From density inequalities to an energy bound: Zr¹³⁺

Zr¹³⁺ (cobalt-like zirconium) has 27 electrons and a fixed nucleus, with H = Σᵢ(−½∇ᵢ² − 40/rᵢ) + W (continuum, nonrelativistic, atomic units), where W sums 1/rᵢⱼ over 351 pairs. A state with density ρ has kinetic energy T ≥ K∫ρ^(5/3) with K = 2.235 (Lieb–Thirring, with Frank, Hundertmark, Jex and Nam's constant), and ⟨W⟩ ≥ D(ρ) − C∫ρ^(4/3) with C = 1.68 (Lieb–Oxford), where D is the Hartree energy. Use them to bound Zr¹³⁺'s lowest energy E.

Bounds are rounded outwards (lower ones down, upper ones up). Gaps and percentages come from the printed numbers.

The Hartree–Fock determinant [Ar] 3d⁹ ²D gives E ≤ −3477. It has T = 3477 against K∫ρ^(5/3) = 2548, and a repulsion 102 below its Hartree energy against the allowance C∫ρ^(4/3) = 219 (ρ spherically averaged). So Lieb–Thirring gives away 929, or 27% of T, and Lieb–Oxford 117.

Without W, Lieb–Thirring gives E ≥ −1.471 × 40² × 27^(1/3) ≥ −7061, where the exact shells give −40²(2/2 + 8/8 + 17/18) ≥ −4712. To keep W, use D(ρ) ≥ ∫Vρ − D(σ), which drops D(ρ − σ) ≥ 0. Here σ is a sum of Gaussians of charges q and radii a, with the potential V = Σq erf(r/a)/r. Then E ≥ 27μ − D(σ) + ∫min[Kρ^(5/3) − Cρ^(4/3) − (40/r − V + μ)ρ], minimized over ρ at each point. With (q, a) = (0.41, 0.0075), (2.4, 0.035), (8.1, 0.11), (16.1, 0.31) and μ = −17, E ≥ −5628. That is still 916 below the bare shells.

Instead, apply Lieb–Thirring only to a share ε of T, just to tame the concave term, and keep the rest exact. As f(ρ) = εKρ^(5/3) − Cρ^(4/3) ≥ −C²ρ/(4εK), that costs about εT + 27C²/(4εK) = 3477ε + 8.52/ε, which suggests ε ≈ 0.050. The full bound is best at ε = 0.048, which leaves 27 electrons in h = −0.476∇² − 40/r + V − C²/(0.192K), a shift of about 6.58. Then (q, a) = (1.3, 0.022), (6.5, 0.099), (9.3, 0.31), (9.8, 0.42) gives D(σ) ≤ 1148.72 (the unrounded sum of self-energies near 30.6, 170, 111, 91.2 and cross terms near 94.0, 43.9, 34.2, 210, 167, 197) and, per electron, the lower bounds 1s² −677.51, 2s² −105.42, 2p⁶ −97.61, 3s² −30.13, 3p⁶ −27.30, 3d⁹ −22.23, so E ≥ −2575.65 − 1148.72 ≥ −3725.

A better line under f is a tangent to its convex envelope g, taken at the local value of σ: f(ρ) ≥ g(σ) + g′(σ)(ρ − σ). For ε = 0.066, g = f above ρ = (C/(2εK))³ = 185, where the determinant has about 7.3 electrons. Now h = −0.467∇² − 40/r + V + g′(σ), with (q, a) = (0.18, 0.011), (1.3, 0.027), (6.5, 0.1), (19, 0.36). The tables give its terms at a few radii (adding V's parts as rounded), and then its filled levels beside the unscreened ones.

r | σ | V | g′(σ)
0.02 | 8940 | 9 + 46 + 72 + 59 = 186 | 59.4
0.05 | 1370 | 4 + 26 + 68 + 59 = 157 | 5.45
0.1 | 497 | 2 + 13 + 55 + 58 = 128 | −2.32
0.2 | 75.1 | 0.9 + 6.5 + 32.3 + 54.0 = 93.7 | −4.78
0.5 | 10.6 | 0.4 + 2.6 + 13.0 + 36.1 = 52.1 | −4.78
1 | 0.0326 | 0.2 + 1.3 + 6.5 + 19.0 = 27.0 | −4.78

subshell | electrons | −40²/(1.868n²) | determinant's orbital energy | level ≥
1s | 2 | −857 | −662 | −645.64
2s | 2 | −214 | −102 | −101.91
2p | 6 | −214 | −94.2 | −95.31
3s | 2 | −95.2 | −26.0 | −27.92
3p | 6 | −95.2 | −23.0 | −25.33
3d | 9 | −95.2 | −17.7 | −20.54

With D(σ) ≤ 1169.88 (the unrounded sum of self-energies near 1.18, 25.0, 169, 400 and cross terms near 9.06, 13.1, 10.7, 92.1, 77.2, 373) and ∫[σg′(σ) − g(σ)] ≤ 57.23, E ≥ −2459.64 − 1169.88 − 57.23 ≥ −3687. Other shares, with σ refitted, give:

ε | constant shift: E ≥ | tangent: E ≥ | gain
0.02 | −3872 | −3871 | 1
0.03 | −3765 | −3758 | 7
0.1 | −3837 | −3704 | 133
0.3 | −4852 | −3917 | 935

Evaluating each step in the determinant splits the gap (uncertified):

step | constant, ε = 0.048 | tangent, ε = 0.066
Lieb–Oxford | 117.0 | 117.0
Lieb–Thirring on εT | 44.6 | 61.3
replacing f by a line | 80.8 | 27.9
D(ρ − σ) | 0.3 | 0.5
the rest (orbital relaxation, mesh and rounding) | 5.3 | 3.3

The pointwise, constant and tangent bounds miss the determinant by 62%, 7.1% and 6.0% of its energy. In the last, Lieb–Oxford causes 56% of the gap. The bound −3687 closes 83% of the bare shells' gap. Onsager's smearing, which needs no share of T, gives the best bound, E ≥ −3571. The pointwise, constant and tangent bounds took 0.9, 1 and 6 seconds, but the constant one started from the σ of Onsager's bound, which took 6.